The best order of 9 unequal ions in a linear harmonic trap

9 classical particles move on the x axis: 6 of kind A (charge q = 1, trap energy x²), 2 of kind B (charge q = 1, trap energy 1.5x²) and 1 of kind C (charge q = 3, trap energy 0.5x²). A pair at distance r adds qq′/r. Find the order in the ground state, and enclose its energy E₀.

Bounds, including the cost of other orders, are rounded outwards (lower ones down, upper ones up), and the closest rival's energy down and its slack up. Percentages come from the printed bounds.

Clusters first. Write each trap energy as kx²/2. The k total 19, so Lagrange's identity bounds the trap energy below by Σ_pairs kk′r²/38, and each pair can be minimized alone.
pair | number | energy | best r | minimum
AA | 15 | (2/19)r² + 1/r | 1.681 | 0.8923
AB | 12 | (3/19)r² + 1/r | 1.468 | 1.0215
AC | 6 | (1/19)r² + 3/r | 3.055 | 1.4732
BB | 1 | (9/38)r² + 1/r | 1.283 | 1.1693
BC | 2 | (3/38)r² + 3/r | 2.668 | 1.6864
So E₀ ≥ 39.02. The sum of a triple's three such pair energies has the minimum (certified as below) AAA 2.987 (×20), ABA 3.144 (×30), AAC 4.019 (×15), ABB 3.508 (×6), ABC 4.272 (×12), BBC 4.709 (×1). Each pair lies in 7 triples, and dividing the total by 7 gives E₀ ≥ 41.62. The 126 clusters of 4, divided by 21, give 44.12. The 126 clusters of 5, divided by 35, give 46.02.

In a fixed order each pair energy is convex in x′ − x, so it lies above its tangent at trial positions, a constant force qq′/r². The particles then decouple. With G the net force on one from the others, minimizing kx²/2 − Gx gives E ≥ E_trial − Σ (kx − G)²/(2k) for that whole order. Take AAABBAAAC at −2.089, −1.453, −0.911, −0.403, 0.074, 0.565, 1.084, 1.678, 3.239. For each later particle, a row gives the distance, the pair energy and the force on that particle.
A₁ | 0.636, 1.572327, 2.47221 | 1.178, 0.848896, 0.72063 | 1.686, 0.59312, 0.35179 | 2.163, 0.462321, 0.21374 | 2.654, 0.37679, 0.14197 | 3.173, 0.315159, 0.09933 | 3.767, 0.265463, 0.07047 | 5.328, 0.563063, 0.10568
A₂ | 0.542, 1.845018, 3.40409 | 1.05, 0.952381, 0.90703 | 1.527, 0.654879, 0.42887 | 2.018, 0.49554, 0.24556 | 2.537, 0.394166, 0.15537 | 3.131, 0.319387, 0.10201 | 4.692, 0.639386, 0.13627
A₃ | 0.508, 1.968504, 3.87501 | 0.985, 1.015228, 1.03069 | 1.476, 0.677507, 0.45902 | 1.995, 0.501253, 0.25125 | 2.589, 0.38625, 0.14919 | 4.15, 0.722892, 0.17419
B₄ | 0.477, 2.096436, 4.39504 | 0.968, 1.033058, 1.06721 | 1.487, 0.672495, 0.45225 | 2.081, 0.480538, 0.23092 | 3.642, 0.823723, 0.22617
B₅ | 0.491, 2.03666, 4.14798 | 1.01, 0.990099, 0.9803 | 1.604, 0.623441, 0.38868 | 3.165, 0.947867, 0.29948
A₆ | 0.519, 1.926782, 3.71249 | 1.113, 0.898473, 0.80725 | 2.674, 1.121915, 0.41956
A₇ | 0.594, 1.683502, 2.83418 | 2.155, 1.392111, 0.64599
A₈ | 1.561, 1.921845, 1.23116
particle | G | kx | slack
A₁ | −4.17582 | −4.178 | 1.2×10⁻⁶
A₂ | −2.90699 | −2.906 | 2.5×10⁻⁷
A₃ | −1.81463 | −1.822 | 1.4×10⁻⁵
B₄ | −1.23776 | −1.209 | 0.00014
B₅ | 0.2519 | 0.222 | 0.00015
A₆ | 1.12244 | 1.13 | 1.4×10⁻⁵
A₇ | 2.17082 | 2.168 | 2.0×10⁻⁶
A₈ | 3.35154 | 3.356 | 5.0×10⁻⁶
C₉ | 3.2385 | 3.239 | 1.3×10⁻⁷
The rows' pair energies sum to 4.997139 + 5.300757 + 5.271634 + 5.10625 + 4.598067 + 3.94717 + 3.075613 + 1.921845, and the trap adds 17.112404. The minimum for AAABBAAAC is therefore in [51.33055, 51.33088].

trial for AAABBAAAC | lower | upper | gap/E₀
equal spacing 0.7 from −2.6, matched to the equilibrium | 13 | 57 | 86%
equilibrium rounded to 0.1 | 50.65 | 51.39 | 1.4%
equilibrium rounded to 0.01 | 51.312 | 51.333 | 0.041%
equilibrium rounded to 0.001 | 51.33055 | 51.33088 | 0.00064%
Measured from the final upper bound, the cluster bounds leave 24%, 19%, 14% and 10%.

The closest rival, AAAABBAAC, taken at −2.13, −1.5, −0.96, −0.46, 0.02, 0.5, 1.03, 1.63, 3.2, has the unbalanced forces 0.014, 0.0887, −0.0054, −0.1255, −0.0324, 0.0344, 0.0247, 0.0204, 0.0011, so it can't go below its energy less its slack, 51.3794 − 0.0066 = 51.3728. Certifying all 128 orders (up to reflection) at their equilibria, in interval arithmetic, took 0.3 s. The table has the lowest 14 and the highest two.
rank | order | spacings | E, at least
1 | AAABBAAAC | 0.64, 0.54, 0.51, 0.48, 0.49, 0.52, 0.59, 1.56 | 51.33086
2 | AAAABBAAC | 0.63, 0.54, 0.50, 0.48, 0.48, 0.53, 0.60, 1.57 | 51.3788
3 | AAABABAAC | 0.63, 0.54, 0.50, 0.47, 0.48, 0.53, 0.60, 1.57 | 51.477
4 | AABABAAAC | 0.64, 0.56, 0.48, 0.48, 0.49, 0.52, 0.59, 1.56 | 51.645
5 | AABBAAAAC | 0.65, 0.56, 0.49, 0.47, 0.48, 0.51, 0.59, 1.56 | 51.705
6 | AAAABABAC | 0.63, 0.53, 0.49, 0.48, 0.48, 0.49, 0.62, 1.58 | 51.760
7 | AABAABAAC | 0.64, 0.55, 0.48, 0.47, 0.47, 0.53, 0.60, 1.57 | 51.800
8 | AAAAABBAC | 0.63, 0.53, 0.49, 0.48, 0.47, 0.50, 0.62, 1.59 | 51.865
9 | AAABAABAC | 0.63, 0.54, 0.50, 0.47, 0.48, 0.49, 0.62, 1.58 | 51.867
10 | AABAAABAC | 0.64, 0.55, 0.47, 0.47, 0.47, 0.49, 0.61, 1.58 | 52.198
11 | ABAABAAAC | 0.67, 0.50, 0.48, 0.47, 0.49, 0.52, 0.59, 1.56 | 52.229
12 | ABABAAAAC | 0.67, 0.50, 0.49, 0.47, 0.48, 0.51, 0.59, 1.56 | 52.280
13 | ABAAABAAC | 0.66, 0.49, 0.48, 0.47, 0.47, 0.53, 0.60, 1.56 | 52.39
14 | AAAABAABC | 0.63, 0.53, 0.49, 0.48, 0.48, 0.50, 0.53, 1.64 | 52.47
127 | BAAAACAAB | 0.51, 0.48, 0.46, 0.46, 0.71, 0.67, 0.48, 0.50 | 66.76
128 | BAAACAAAB | 0.51, 0.48, 0.46, 0.68, 0.68, 0.46, 0.48, 0.51 | 67.22
The first equilibrium's energy is at most 51.33087. So 51.33086 ≤ E₀ ≤ 51.33087, and the ground state is AAABBAAAC. Any inequivalent order costs at least 0.047 more, about 0.092% of E₀.